Temple's inequality for a sum of exponentials

(a) A particle in three dimensions has H = −∇² + V with V = −8e^(−r) − 16e^(−2r) (ħ²/2m = 1). E₀ is its lowest energy. Enclose E₀ from the mean and variance of H in simple states, with a proved bound on the next level.
(b) As in (a), with V = −36e^(−r) − 16e^(−2r).

Bounds are rounded outwards (lower ones down, upper ones up), and energy variances are rounded up. Gaps and percentages come from the rounded numbers as printed.

(a) The ground state has no node, so work among s states. On u = rψ, with u(0) = 0, H acts as −u″ + Vu. Put z = 1 − e^(−r) ∈ (0, 1), so that z′ = 1 − z and V = −24 + 40z − 16z².

Let E₁ be the bottom of the rest of the spectrum in this sector. The Hulthén potential V₀ = −9/z has levels eₙ = −(9 + (n + 1)²)²/(2n + 2)² while (n + 1)² < 9, and a continuum from −9. Since
  z(V − V₀ − 9) = 9 − 33z + 40z² − 16z³ = 16(1 − z)(z − 3/4)² ≥ 0
min–max gives E₁ ≥ −169/16 + 9 = −25/16.

If E₁ ≥ ρ, then (H − E₀)(H − ρ) ≥ 0, so a state of mean energy η < ρ and variance σ² gives Temple's bounds η − σ²/(ρ − η) ≤ E₀ ≤ η. Take ρ = −25/16.

For u = φ = z e^(−r), (H + 28)u = (3/z + 40z − 16z²)φ. Averaging over the normalized φ², ⟨zⁿ⁺¹⟩/⟨zⁿ⟩ = (n + 3)/(n + 5), so ⟨1/z²⟩ = 6, ⟨1/z⟩ = 2, ⟨z⟩ = 3/5, ⟨z²⟩ = 2/5, ⟨z³⟩ = 2/7 and ⟨z⁴⟩ = 3/14. Then
  (u, (H + 28)u) = ⟨3/z + 40z − 16z²⟩ = 6 + 24 − 32/5 = 118/5
  ‖(H + 28)u‖² = ⟨9/z² + 240 − 96z + 1600z² − 1280z³ + 256z⁴⟩ = 54 + 240 − 288/5 + 640 − 2560/7 + 384/7 = 19794/35
so η = −28 + 118/5 = −22/5 and σ² = 19794/35 − (118/5)² = 1502/175. Thus E₀ ≥ −22/5 − (1502/175)/(−25/16 + 22/5) = −11798/1589 > −7.425.

For u = (1 + 5z/2)φ with φ = z e^(−2r), (H + 5)u = (7 − 95z/2 + 84z² − 40z³)φ. Averaging over the normalized φ², ⟨zⁿ⁺¹⟩/⟨zⁿ⟩ = (n + 3)/(n + 7), so ⟨z⟩ = 3/7, ⟨z²⟩ = 3/14, ⟨z³⟩ = 5/42, ⟨z⁴⟩ = 1/14, ⟨z⁵⟩ = 1/22 and ⟨z⁶⟩ = 1/33. Then
  ‖u‖² = ⟨1 + 5z + 25z²/4⟩ = 1 + 15/7 + 75/56 = 251/56
  (u, (H + 5)u) = ⟨7 − 30z − 139z²/4 + 170z³ − 100z⁴⟩ = 7 − 90/7 − 417/56 + 425/21 − 50/7 = −5/24
  ‖(H + 5)u‖² = ⟨49 − 665z + 13729z²/4 − 8540z³ + 10856z⁴ − 6720z⁵ + 1600z⁶⟩ = 49 − 285 + 41187/56 − 3050/3 + 5428/7 − 3360/11 + 1600/33 = 785/616
so η = −5 + (−5/24)/(251/56) = −3800/753 and σ² = (785/616)/(251/56) − (35/753)² < 0.283. Thus E₀ ≥ −3800/753 − 0.283/(−25/16 + 3800/753) > −5.128.

So −5.128 ≤ E₀ ≤ −5.046, a gap of 1.6% of the binding energy. Numerically (uncertified) E₀ ≈ −5.0673. On the same scale the lower bounds −7.425 and −5.128 miss it by 47% and 1.2%, and the upper bounds −4.400 and −5.046 by 13% and 0.42%. Weinstein's η − σ, which is first order in σ, gives only E₀ ≥ −5.579 for the last state.

(b) Put z = 1 − e^(−r) ∈ (0, 1), so that z′ = 1 − z and V = −52 + 68z − 16z².

The Hulthén potential V₀ = −13/z has levels eₙ = −(13 + (n + 1)²)²/(2n + 2)² while (n + 1)² < 13, and a continuum from −13. Since
  z(V − V₀ − 4) = 13 − 56z + 68z² − 16z³ = (z − 1/2)²(52 − 16z) ≥ 0
min–max gives E₁ ≥ −289/16 + 4 = −225/16.

Take ρ = −225/16.

For u = φ = z e^(−3r/2), (H + 233/4)u = (4/z + 68z − 16z²)φ. Averaging over the normalized φ², ⟨zⁿ⁺¹⟩/⟨zⁿ⟩ = (n + 3)/(n + 6), so ⟨1/z²⟩ = 10, ⟨1/z⟩ = 5/2, ⟨z⟩ = 1/2, ⟨z²⟩ = 2/7, ⟨z³⟩ = 5/28 and ⟨z⁴⟩ = 5/42. Then
  (u, (H + 233/4)u) = ⟨4/z + 68z − 16z²⟩ = 10 + 34 − 32/7 = 276/7
  ‖(H + 233/4)u‖² = ⟨16/z² + 544 − 128z + 4624z² − 2176z³ + 256z⁴⟩ = 160 + 544 − 64 + 9248/7 − 2720/7 + 640/21 = 33664/21
so η = −233/4 + 276/7 = −527/28 and σ² = 33664/21 − (276/7)² = 7120/147. Thus E₀ ≥ −527/28 − (7120/147)/(−225/16 + 527/28) > −29.00.

For u = (1 + 4z)φ with φ = z e^(−3r), (H + 21)u = (−1/z + 25 − 156z + 256z² − 64z³)φ. Averaging over the normalized φ², ⟨zⁿ⁺¹⟩/⟨zⁿ⟩ = (n + 3)/(n + 9), so ⟨1/z²⟩ = 28, ⟨1/z⟩ = 4, ⟨z⟩ = 1/3, ⟨z²⟩ = 2/15, ⟨z³⟩ = 2/33, ⟨z⁴⟩ = 1/33, ⟨z⁵⟩ = 7/429 and ⟨z⁶⟩ = 4/429. Then
  ‖u‖² = ⟨1 + 8z + 16z²⟩ = 1 + 8/3 + 32/15 = 29/5
  (u, (H + 21)u) = ⟨−1/z + 21 − 56z − 368z² + 960z³ − 256z⁴⟩ = −4 + 21 − 56/3 − 736/15 + 640/11 − 256/33 = −17/55
  ‖(H + 21)u‖² = ⟨1/z² − 50/z + 937 − 8312z + 37264z² − 83072z³ + 85504z⁴ − 32768z⁵ + 4096z⁶⟩ = 28 − 200 + 937 − 8312/3 + 74528/15 − 15104/3 + 85504/33 − 229376/429 + 16384/429 = 1251/55
so η = −21 + (−17/55)/(29/5) = −6716/319 and σ² = (1251/55)/(29/5) − (17/319)² < 3.92. Thus E₀ ≥ −6716/319 − 3.92/(−225/16 + 6716/319) > −21.62.

So −21.62 ≤ E₀ ≤ −21.05, a gap of 2.7% of the binding energy. Numerically (uncertified) E₀ ≈ −21.294. On the same scale the lower bounds −29.00 and −21.62 miss it by 36% and 1.5%, and the upper bounds −18.82 and −21.05 by 12% and 1.1%. Weinstein's η − σ, which is first order in σ, gives only E₀ ≥ −23.04 for the last state.